Three lower bounds compared for a quartic-plus-sextic potential in three dimensions

(a) A particle in three dimensions has H = −∇² + V with V = r⁶/20 − r⁴/4 (ħ²/2m = 1). E₀ is its lowest energy with angular momentum ℓ = 1. Bound E₀ by a solvable potential, by a factorization and by Temple's inequality.
(b) As in (a), with V = r⁶ − r⁴/4.

Bounds are rounded outwards (lower ones down, upper ones up), and energy variances are rounded up. Gaps, percentages and ratios of misses come from the rounded numbers as printed.

(a) Writing ψ = rYf(r), with Y a spherical harmonic, makes f a radial function in 5 dimensions, with ∇²f = f″ + 4f′/r and weight r⁴.

The harmonic potential V₀ = r²/4 has levels eₙ = (1/2)(4n + 5). Since
  V − V₀ + 15/8 = r⁶/20 − r⁴/4 − r²/4 + 15/8 = (r² − 4)²(r²/20 + 3/40) + (3/40)(r² − 3)² ≥ 0
min–max gives E₀ ≥ 5/2 − 15/8 = 5/8.

For real W(r), integrating ‖f′ + Wf‖² by parts gives H = A†A + U, with A = d/dr + W and U = V + div W − W², where div W = W′ + 4W/r (it is enough to treat f that vanish near r = 0). As A†A ≥ 0, E₀ ≥ inf U, and a number lies under U if the difference can be written with no negative term. With W = br³ + a/r, U = (1/20 − b²)r⁶ − r⁴/4 + (7b − 2ab)r² + (3a − a²)/r², and inf U is largest near a = 0.397 and b = 0.174. For W = 7r³/40 + 2/(5r),
  div W = 49r²/40 + 6/(5r²) and W² = 49r⁶/1600 + 7r²/50 + 4/(25r²)
  U = 31r⁶/1600 − r⁴/4 + 217r²/200 + 26/(25r²)
  r²(U − 9/5) = 31r⁸/1600 − r⁶/4 + 217r⁴/200 − 9r²/5 + 26/25 = (31/1600)(r⁴ − 200r²/31 + 7)² + (1/145)(r² − 29/8)² + 289r⁴/719200 ≥ 0
so E₀ ≥ 9/5 = 1.8.

Let E₁ be the next level in this sector. The harmonic potential V₀ = r² has levels eₙ = 4n + 5. Since
  V − V₀ + 41/8 = r⁶/20 − r⁴/4 − r² + 41/8 = (r² − 5)²(r²/20 + 1/8) + (1/8)(r² − 4)² ≥ 0
min–max gives E₁ ≥ 9 − 41/8 = 31/8. If E₁ ≥ ρ, then (H − E₀)(H − ρ) ≥ 0, so a state of mean energy η < ρ and variance σ² gives Temple's bounds η − σ²/(ρ − η) ≤ E₀ ≤ η.

For f = φ = e^(−r²/2), (H − 5)f = (r⁶/20 − r⁴/4 − r²)φ. Averaging over the normalized φ², ⟨rⁿ⁺²⟩/⟨rⁿ⟩ = (n + 5)/2, so ⟨r²⟩ = 5/2, ⟨r⁴⟩ = 35/4, ⟨r⁶⟩ = 315/8, ⟨r⁸⟩ = 3465/16, ⟨r¹⁰⟩ = 45045/32 and ⟨r¹²⟩ = 675675/64. Then
  (f, (H − 5)f) = ⟨r⁶/20 − r⁴/4 − r²⟩ = 63/32 − 35/16 − 5/2 = −87/32
  ‖(H − 5)f‖² = ⟨r¹²/400 − r¹⁰/40 − 3r⁸/80 + r⁶/2 + r⁴⟩ = 27027/1024 − 9009/256 − 2079/256 + 315/16 + 35/4 = 11795/1024
so η = 5 − 87/32 = 73/32 and σ² = 11795/1024 − (87/32)² = 2113/512. Thus E₀ ≥ 73/32 − (2113/512)/(31/8 − 73/32) = −503/1632 > −0.31.

So 1.80 ≤ E₀ ≤ 2.29, a gap of 17% of the height above the bottom of the well (2.83). Numerically (uncertified) E₀ ≈ 1.907. On the same scale the lower bounds 0.62, 1.80 and −0.31 miss it by 45%, 3.8% and 78%, and the upper by 14%. Here the factorization comes 1.287/0.107 ≈ 12 times closer than the solvable potential.

(b) The harmonic potential V₀ = 4r² has levels eₙ = 2(4n + 5). Since
  V − V₀ + 7/2 = r⁶ − r⁴/4 − 4r² + 7/2 = (r² − 5/4)²(r² + 56/25) + r⁴/100 + 3r²/80 ≥ 0
min–max gives E₀ ≥ 10 − 7/2 = 13/2.

With W = br² + a, U = r⁶ − (b² + 1/4)r⁴ − 2abr² + 6br − a² + 4a/r, and inf U is largest near a = 0.469 and b = 1.62. For W = 33r²/20 + 9/20,
  div W = 99r/10 + 9/(5r) and W² = 1089r⁴/400 + 297r²/200 + 81/400
  U = r⁶ − 1189r⁴/400 − 297r²/200 + 99r/10 − 81/400 + 9/(5r)
  r(U − 39/5) = r⁷ − 1189r⁵/400 − 297r³/200 + 99r²/10 − 3201r/400 + 9/5 = (r − 1/2)²[(r − 5/4)²(r³ + 7r²/2 + 993r/200 + 3577/800) + 59r/3200 + 97/3900] + (52441/499200)(r − 307/458)² ≥ 0
so E₀ ≥ 39/5 = 7.8.

The harmonic potential V₀ = 9r² has levels eₙ = 3(4n + 5). Since
  V − V₀ + 34/3 = r⁶ − r⁴/4 − 9r² + 34/3 = (r² − 2)²(r² + 3/4) + 3(r² − 5/3)² ≥ 0
min–max gives E₁ ≥ 27 − 34/3 = 47/3.

For f = φ = e^(−3r²/2), (H − 15)f = (r⁶ − r⁴/4 − 9r²)φ. Averaging over the normalized φ², ⟨rⁿ⁺²⟩/⟨rⁿ⟩ = (n + 5)/6, so ⟨r²⟩ = 5/6, ⟨r⁴⟩ = 35/36, ⟨r⁶⟩ = 35/24, ⟨r⁸⟩ = 385/144, ⟨r¹⁰⟩ = 5005/864 and ⟨r¹²⟩ = 25025/1728. Then
  (f, (H − 15)f) = ⟨r⁶ − r⁴/4 − 9r²⟩ = 35/24 − 35/144 − 15/2 = −905/144
  ‖(H − 15)f‖² = ⟨r¹² − r¹⁰/2 − 287r⁸/16 + 9r⁶/2 + 81r⁴⟩ = 25025/1728 − 5005/1728 − 110495/2304 + 105/16 + 315/4 = 338275/6912
so η = 15 − 905/144 = 1255/144 and σ² = 338275/6912 − (905/144)² < 9.45. Thus E₀ ≥ 1255/144 − 9.45/(47/3 − 1255/144) > 7.35.

So 7.80 ≤ E₀ ≤ 8.72, a gap of 11% of the height above the bottom of the well (8.12). Numerically (uncertified) E₀ ≈ 8.122. On the same scale the lower bounds 6.50, 7.80 and 7.35 miss it by 20%, 4.0% and 9.5%, and the upper by 7.4%. Here the factorization comes 0.772/0.322 ≈ 2.4 times closer than Temple's inequality.